A sum of squares for two coupled anharmonic coordinates

(a) A particle in two dimensions has H = −∇² + V with V = 2x⁴ + x²y²/4 + 9y⁴ + 2xy² (ħ²/2m = 1). E₀ is its lowest energy. Enclose E₀ between a sum of squares and a Gaussian.
(b) As in (a), with V = 2x⁴ + x²y²/2 + 9y⁴ + 2xy².
(c) As in (a), with V = 2x⁴ + 4x²y² + 9y⁴ + 2xy².

Bounds are rounded outwards (lower ones down, upper ones up). Gaps and percentages come from the rounded numbers as printed.

(a) For any real vector field W, H = ΣAᵢ†Aᵢ + U with Aᵢ = ∂ᵢ + Wᵢ and U = V + div W − |W|². So E₀ ≥ min U.

W = (3x/2, 3y/2) has div W = 3 and |W|² = 9x²/4 + 9y²/4, so
  U = 2x⁴ + x²y²/4 + 9y⁴ + 2xy² − 9x²/4 − 9y²/4 + 3
    = 2(x² − 3y²/16 − 9/16)² + (1143/128)(y² − 235/1143)² + (xy + y)² + 9097/4572
and E₀ ≥ 9097/4572 > 1.98.

W = (4x/3 + 1/6, 2y) has div W = 10/3 and |W|² = 16x²/9 + 4y² + 4x/9 + 1/36, so
  U = 2x⁴ + x²y²/4 + 9y⁴ + 2xy² − 16x²/9 − 4y² − 4x/9 + 119/36
    = 2(x² − 73/144)² + 9(y² + x/9 − 2/9)² + x²y²/4 + 5x²/36 + 24335/10368
and E₀ ≥ 24335/10368 > 2.34.

Upper bound. Let ψ² be Gaussian with variances (α, β) and mean (x₀, 0), so that its kinetic energy is 1/(4α) + 1/(4β). Here ⟨V⟩ = 2x₀⁴ + 12x₀²α + 6α² + x₀²β/4 + αβ/4 + 27β² + 2x₀β. With α = 1/4, β = 1/6 and x₀ = −1/20, E₀ ≤ (1 + 3/2) + (30601/80000 + 101/9600 + 3/4 − 1/60) < 3.63.

So 2.34 ≤ E₀ ≤ 3.63, a gap of 36% of the zero-point energy (3.54). Numerically (uncertified) E₀ ≈ 3.541. On the same scale the lower bounds 1.98 and 2.34 miss it by 44% and 34%, and the upper by 2.5%.

(b) W = (3x/2, 3y/2) has div W = 3 and |W|² = 9x²/4 + 9y²/4, so
  U = 2x⁴ + x²y²/2 + 9y⁴ + 2xy² − 9x²/4 − 9y²/4 + 3
    = 2(x² − 5/8)² + 9(y² + x/18 − 11/72)² + (1/2)(xy + y)² + (2/9)(x + 11/32)² + 1015/512
and E₀ ≥ 1015/512 > 1.98.

W = (x, 2y) has div W = 3 and |W|² = x² + 4y², so
  U = 2x⁴ + x²y²/2 + 9y⁴ + 2xy² − x² − 4y² + 3
    = 2(x² − 3/8)² + 9(y² + x/12 − 17/72)² + (1/2)(xy + y/2)² + (7/16)(x + 17/42)² + y²/8 + 4325/2016
and E₀ ≥ 4325/2016 > 2.14.

W = (4x/3 + 1/6, 2y) has div W = 10/3 and |W|² = 16x²/9 + 4y² + 4x/9 + 1/36, so
  U = 2x⁴ + x²y²/2 + 9y⁴ + 2xy² − 16x²/9 − 4y² − 4x/9 + 119/36
    = 2(x² + y²/8 − 73/144)² + (287/32)(y² + 32x/287 − 1079/5166)² + (159/1148)(x − 46/477)² + 3433/1431
and E₀ ≥ 3433/1431 > 2.39.

Upper bound. Here ⟨V⟩ = 2x₀⁴ + 12x₀²α + 6α² + x₀²β/2 + αβ/2 + 27β² + 2x₀β. With α = 1/4, β = 1/6 and x₀ = −1/20, E₀ ≤ (1 + 3/2) + (30601/80000 + 101/4800 + 3/4 − 1/60) < 3.64.

So 2.39 ≤ E₀ ≤ 3.64, a gap of 35% of the zero-point energy (3.55). Numerically (uncertified) E₀ ≈ 3.553. On the same scale the lower bounds 1.98, 2.14 and 2.39 miss it by 44%, 40% and 33%, and the upper by 2.5%.

(c) W = (3x/2, 3y/2) has div W = 3 and |W|² = 9x²/4 + 9y²/4, so
  U = 2x⁴ + 4x²y² + 9y⁴ + 2xy² − 9x²/4 − 9y²/4 + 3
    = 2(x² + 3y²/4 − 9/16)² + (63/8)(y² − 25/252)² + (xy + y)² + 577/252
and E₀ ≥ 577/252 > 2.28.

W = (3x/2, 2y) has div W = 7/2 and |W|² = 9x²/4 + 4y², so
  U = 2x⁴ + 4x²y² + 9y⁴ + 2xy² − 9x²/4 − 4y² + 7/2
    = 2(x² + y² − 11/16)² + 7(y² + x/7 − 5/56)² + (5/14)(x + 1/4)² + 317/128
and E₀ ≥ 317/128 > 2.47.

W = (7x/5 + 1/5, 12y/5) has div W = 19/5 and |W|² = 49x²/25 + 144y²/25 + 14x/25 + 1/25, so
  U = 2x⁴ + 4x²y² + 9y⁴ + 2xy² − 49x²/25 − 144y²/25 − 14x/25 + 94/25
    = 2(x² + y² − 27/50)² + 7(y² + x/7 − 9/35)² + (2/35)(x − 2/5)² + 3381/1250
and E₀ ≥ 3381/1250 > 2.70.

Upper bound. Here ⟨V⟩ = 2x₀⁴ + 12x₀²α + 6α² + 4x₀²β + 4αβ + 27β² + 2x₀β. With α = 1/4, β = 1/6 and x₀ = −1/20, E₀ ≤ (1 + 3/2) + (30601/80000 + 101/600 + 3/4 − 1/60) < 3.79.

So 2.70 ≤ E₀ ≤ 3.79, a gap of 29% of the zero-point energy (3.72). Numerically (uncertified) E₀ ≈ 3.716. On the same scale the lower bounds 2.28, 2.47 and 2.70 miss it by 39%, 33% and 27%, and the upper by 2.0%.